Heisenberg network of six spins with a mode that stretches one bond and shortens another

With Pauli matrices X, Y, Z, and no cut-off on the quanta, whose energy is the unit,
H = h + a†a + gV(a + a†), g = 0.4,
h = X₁ + X₂ + X₃ + X₄ + X₅ + X₆ + 0.25(X₁X₂ + Y₁Y₂ + Z₁Z₂ + X₁X₃ + Y₁Y₃ + Z₁Z₃ + X₁X₆ + Y₁Y₆ + Z₁Z₆ + X₂X₃ + Y₂Y₃ + Z₂Z₃ + X₂X₄ + Y₂Y₄ + Z₂Z₄ + X₂X₆ + Y₂Y₆ + Z₂Z₆ + X₃X₄ + Y₃Y₄ + Z₃Z₄ + X₃X₅ + Y₃Y₅ + Z₃Z₅ + X₄X₅ + Y₄Y₅ + Z₄Z₅ + X₅X₆ + Y₅Y₆ + Z₅Z₆),
V = X₁X₆ + Y₁Y₆ + Z₁Z₆ − X₃X₄ − Y₃Y₄ − Z₃Z₄.
Enclose the lowest energy E.

Bounds are rounded outwards (lower ones down, upper ones up). Gaps come from the printed numbers.

h has the lowest level −4.366. With |A|² = A†A, dropping |a + gV|² leaves h − 0.16V² ≥ −6.528, where
V² = 6 − 2(X₁X₆ + Y₁Y₆ + Z₁Z₆ + X₃X₄ + Y₃Y₄ + Z₃Z₄) − 2(X₁X₃X₄X₆ + X₁Y₃Y₄X₆ + X₁Z₃Z₄X₆ + Y₁X₃X₄Y₆ + Y₁Y₃Y₄Y₆ + Y₁Z₃Z₄Y₆ + Z₁X₃X₄Z₆ + Z₁Y₃Y₄Z₆ + Z₁Z₃Z₄Z₆).
The bound ignores the commutators
C = [h, V] = 0.5i(X₁Y₃Z₄ − X₁Z₃Y₄ − Y₁X₃Z₄ + Y₁Z₃X₄ + Z₁X₃Y₄ − Z₁Y₃X₄ + X₁Y₃Z₆ − X₁Z₃Y₆ − Y₁X₃Z₆ + Y₁Z₃X₆ + Z₁X₃Y₆ − Z₁Y₃X₆ − X₁Y₅Z₆ + X₁Z₅Y₆ + Y₁X₅Z₆ − Y₁Z₅X₆ − Z₁X₅Y₆ + Z₁Y₅X₆),
D = [V, C] = −4(X₁X₃ + Y₁Y₃ + Z₁Z₃) + 2(X₁X₄ + Y₁Y₄ + Z₁Z₄ + X₁X₅ + Y₁Y₅ + Z₁Z₅ + X₃X₆ + Y₃Y₆ + Z₃Z₆ − X₅X₆ − Y₅Y₆ − Z₅Z₆) − 2(X₁X₃Y₄Y₆ + X₁X₃Z₄Z₆ − X₁Y₃X₄Y₆ − X₁Z₃X₄Z₆ − Y₁X₃Y₄X₆ + Y₁Y₃X₄X₆ + Y₁Y₃Z₄Z₆ − Y₁Z₃Y₄Z₆ − Z₁X₃Z₄X₆ − Z₁Y₃Z₄Y₆ + Z₁Z₃X₄X₆ + Z₁Z₃Y₄Y₆),
C†C = 4.5 − X₁X₃ − Y₁Y₃ − Z₁Z₃ − X₁X₆ − Y₁Y₆ − Z₁Z₆ − X₃X₅ − Y₃Y₅ − Z₃Z₅ + X₄X₆ + Y₄Y₆ + Z₄Z₆ − 0.5(X₁X₄ + Y₁Y₄ + Z₁Z₄ + X₁X₅ + Y₁Y₅ + Z₁Z₅ + X₃X₄ + Y₃Y₄ + Z₃Z₄ + X₃X₆ + Y₃Y₆ + Z₃Z₆ + X₅X₆ + Y₅Y₆ + Z₅Z₆) − X₁X₃X₄X₆ − Y₁Y₃Y₄Y₆ − Z₁Z₃Z₄Z₆ + X₁X₃X₅X₆ + Y₁Y₃Y₅Y₆ + Z₁Z₃Z₅Z₆ − 0.5(X₁Y₃X₄Y₆ + X₁Y₃Y₄X₆ + X₁Z₃X₄Z₆ + X₁Z₃Z₄X₆ + Y₁X₃X₄Y₆ + Y₁X₃Y₄X₆ + Y₁Z₃Y₄Z₆ + Y₁Z₃Z₄Y₆ + Z₁X₃X₄Z₆ + Z₁X₃Z₄X₆ + Z₁Y₃Y₄Z₆ + Z₁Y₃Z₄Y₆ − X₁X₃Y₅Y₆ − X₁X₃Z₅Z₆ − X₁Y₃X₅Y₆ − X₁Z₃X₅Z₆ − Y₁X₃Y₅X₆ − Y₁Y₃X₅X₆ − Y₁Y₃Z₅Z₆ − Y₁Z₃Y₅Z₆ − Z₁X₃Z₅X₆ − Z₁Y₃Z₅Y₆ − Z₁Z₃X₅X₆ − Z₁Z₃Y₅Y₆ + X₃Y₄X₅Y₆ − X₃Y₄Y₅X₆ + X₃Z₄X₅Z₆ − X₃Z₄Z₅X₆ − Y₃X₄X₅Y₆ + Y₃X₄Y₅X₆ + Y₃Z₄Y₅Z₆ − Y₃Z₄Z₅Y₆ − Z₃X₄X₅Z₆ + Z₃X₄Z₅X₆ − Z₃Y₄Y₅Z₆ + Z₃Y₄Z₅Y₆).

Eigenstates have ⟨[H, Va]⟩ = ⟨(C − V)a − gV²⟩ = 0. Adding cg times this and its adjoint turns the square into |a + g(1 − c)V − gcC|², and leaves h − g²[(1 + c²)V² − c(1 − c)D + c²C†C]. Its lowest level, a lower bound on E for any c, is at least −6.456 at c = 0.03, −6.418 at 0.05, −6.372 at 0.1, −6.425 at 0.15 and −6.543 at 0.2 (near the best of eleven values tried, 30 ms in all). For c = 0.1 the operator is
h − 0.1616V² + 0.0144D − 0.0016C†C.

The adiabatic bound works with the coordinate q = (a + a†)/2 instead. The zero-point energy of an oscillator of frequency κ gives a†a ≥ (1 − κ²)q² − (1 − κ)/2, and what is left can be minimized at each q. The lowest level of h + 0.8qV is concave in q, so it lies above its chords, and its slope is at most 3.28 in size. At q = −2, −1.75, …, 2 it is at least −10.173, −9.376, −8.579, −7.785, −6.992, −6.203, −5.424, −4.679, −4.367, −4.617, −5.298, −6.046, −6.816, −7.597, −8.383, −9.173, −9.965. With κ = 0.1 the worst piece is −3.797 + 3.188q + 0.99q² − 0.45, at q ≈ −1.610, so E ≥ −6.814. A finer and wider grid gives −6.814 at κ = 0.1, and a coherent state at q = −1.5625 gives E ≤ −6.336.

Ritz gives −5.041 with 1 quantum, −5.591 with 2, −6.127 with 4 and −6.3341 with 8. From below, E ≥ x if every 64×64 pivot Fₙ = h + n − x − (n + 1)g²VFₙ₊₁⁻¹V is positive, where a completed square shows Fₙ ≥ n/2 for large n. With that and Ritz at 27 quanta, E is in [−6.3398875, −6.3398874] (0.2 s). Relative to the shift from h's level (≈ 1.97) the gaps are 9.5% (square), 1.6% (commutator) and 24% (adiabatic).

uncertified means | h | V² | D | C†C
lowest level at c = 0 | −4.02 | 15.68 | 16.53 | 6.40
at c = 0.1 | −3.87 | 15.87 | 5.35 | 6.19
Ritz state, with ⟨a†a⟩ ≈ 2.5 | −3.81 | 15.93 | 1.65 | 6.16

As g varies, with the lower bounds on the left:
g | square | commutator (c) | adiabatic (κ) | E | coherent state
0.1 | −4.416 | −4.403 (0.25) | −4.461 (0.82) | [−4.390, −4.389] | −4.366
0.2 | −4.721 | −4.641 (0.25) | −4.885 (0.35) | [−4.565, −4.564] | −4.479
0.3 | −5.443 | −5.306 (0.15) | −5.693 (0.15) | [−5.245, −5.244] | −5.235
0.4 | −6.528 | −6.372 (0.1) | −6.814 (0.1) | [−6.340, −6.339] | −6.336
0.6 | −9.696 | −9.542 (0.05) | −10.013 (0.05) | [−9.524, −9.523] | −9.522
0.8 | −14.163 | −14.014 (0.02) | −14.498 (0) | [−13.998, −13.997] | −13.994